Rydberg blockade on a 16-site patch of the maple-leaf lattice, at detuning Δ = 2

16 atoms sit on a triangular grid of spacing 1 (dots are empty):
   .   .   1   .
 2   3   4   5   .
   6   7   8   .
 .   .   9  10  11
   .  12  13  14
 .  15  16   .   .
A radius of 1.9 blockades 48 pairs. No such pair may be doubly excited. In units of half the Rabi frequency, H = −Σ σˣᵢ − Δk on the allowed configurations, where k counts excited atoms and Δ = 2. Bound the lowest energy E₀.

Bounds, including those on Hψ/ψ, ⟨k⟩ and the cliques' levels, are rounded outwards (lower ones down, upper ones up). Widths come from the printed bounds.

Keeping the blockade only inside the cliques {1,4,5,8}, {2,3,6,7}, {9,10,14}, {11}, {12,13,15,16} enlarges the space, which can only lower the energy. Each clique is then a superatom whose drive grows as √size, with lowest level −(2 + √(4 + 4×4))/2 > −3.237, −(2 + √(4 + 4×3))/2 = −3 and −(2 + √(4 + 4×1))/2 > −2.415, so E₀ ≥ −3×3.237 − 3 − 2.415 = −15.126.

Off-diagonal elements are ≤ 0, so E₀ ≥ min Hψ/ψ for any ψ > 0 (Barta). The N(k) configurations with k excitations leave at most F(k) atoms free to be excited. Take ψ = 0.95ᵏ. Then Hψ/ψ (last column) is lowest for an excited set that leaves the most free:
k | N | such a set | its free atoms | F | −k/0.95 − 2k − 0.95F ≥
0 | 1 | {} | {1…16} | 16 | −15.2
1 | 16 | {2} | {1,4,5,8…16} | 12 | −14.46
2 | 72 | {1,2} | {9…16} | 8 | −13.71
3 | 109 | {1,2,11} | {9,12,15,16} | 4 | −12.96
4 | 53 | {2,9,11,15} | {1,5} | 2 | −14.12
5 | 3 | {1,2,9,11,15} | {} | 0 | −15.27
So this ψ gives E₀ ≥ −15.27. From above, ψ = 1.3ᵏ weights the rows by N×1.69ᵏ ≈ 1, 27.0, 206, 526, 432, 41.4. The unrounded weights give ⟨k⟩ ≥ 3.204, so E₀ ≤ −(2 + 2/1.3)⟨k⟩ ≤ −11.33.

Now let ψ be any function of k. Barta gives E₀ ≥ −13.91 if every ratio r(k) = ψ(k+1)/ψ(k) has F(k)r(k) ≤ 13.91 − 2k − k/r(k−1). Rounding each down:
  r(0) = 13.91/16 → 0.869
  r(1) = (13.91 − 2 − 1/0.869)/12 → 0.896
  r(2) = (13.91 − 4 − 2/0.896)/8 → 0.959
  r(3) = (13.91 − 6 − 3/0.959)/4 → 1.195
  r(4) = (13.91 − 8 − 4/1.195)/2 → 1.281
and finally 13.91 − 10 − 5/1.281 ≈ 0.0068 ≥ 0. This is a tridiagonal eigenproblem with squared off-diagonals (k+1)F(k) = 16, 24, 24, 16, 10. Rayleigh's upper bound replaces F(k) by its mean (k+1)N(k+1)/N(k), giving 16, 2²×72/16 ≈ 18.0, 3²×109/72 ≈ 13.6, 4²×53/109 ≈ 7.78, 5²×3/53 ≈ 1.42.

Barta's and Rayleigh's bounds, each optimized separately, with parameters counted after symmetry and widths relative to the 2.6101 that driving provably gains below −10:
  ψ(k), from the two tridiagonal eigenvalues (5 parameters): [−13.9069, −11.5351], 91%
  a factor per excited atom (16 parameters): [−13.8843, −12.5804], 50%
  × a function of k (20 parameters): [−13.2084, −12.5845], 24%
  × a factor per free atom (34 parameters, 0.1 s): [−12.7348, −12.6072], 4.9%
  × pair factors at distance 2 in the blockade graph (81 parameters, 0.3 s): [−12.6436, −12.6095], 1.3%
  eigenvector (all 254 configurations): [−12.6102, −12.6101]

Eigenvectors also give E₀ ≥ −11.6273 at Δ = 1.75 and −13.6395 at 2.25. By concavity in Δ, the ground state's ⟨k⟩ lies between 4(12.6101 − 11.6273) = 3.9312 and 4(13.6395 − 12.6101) = 4.1176.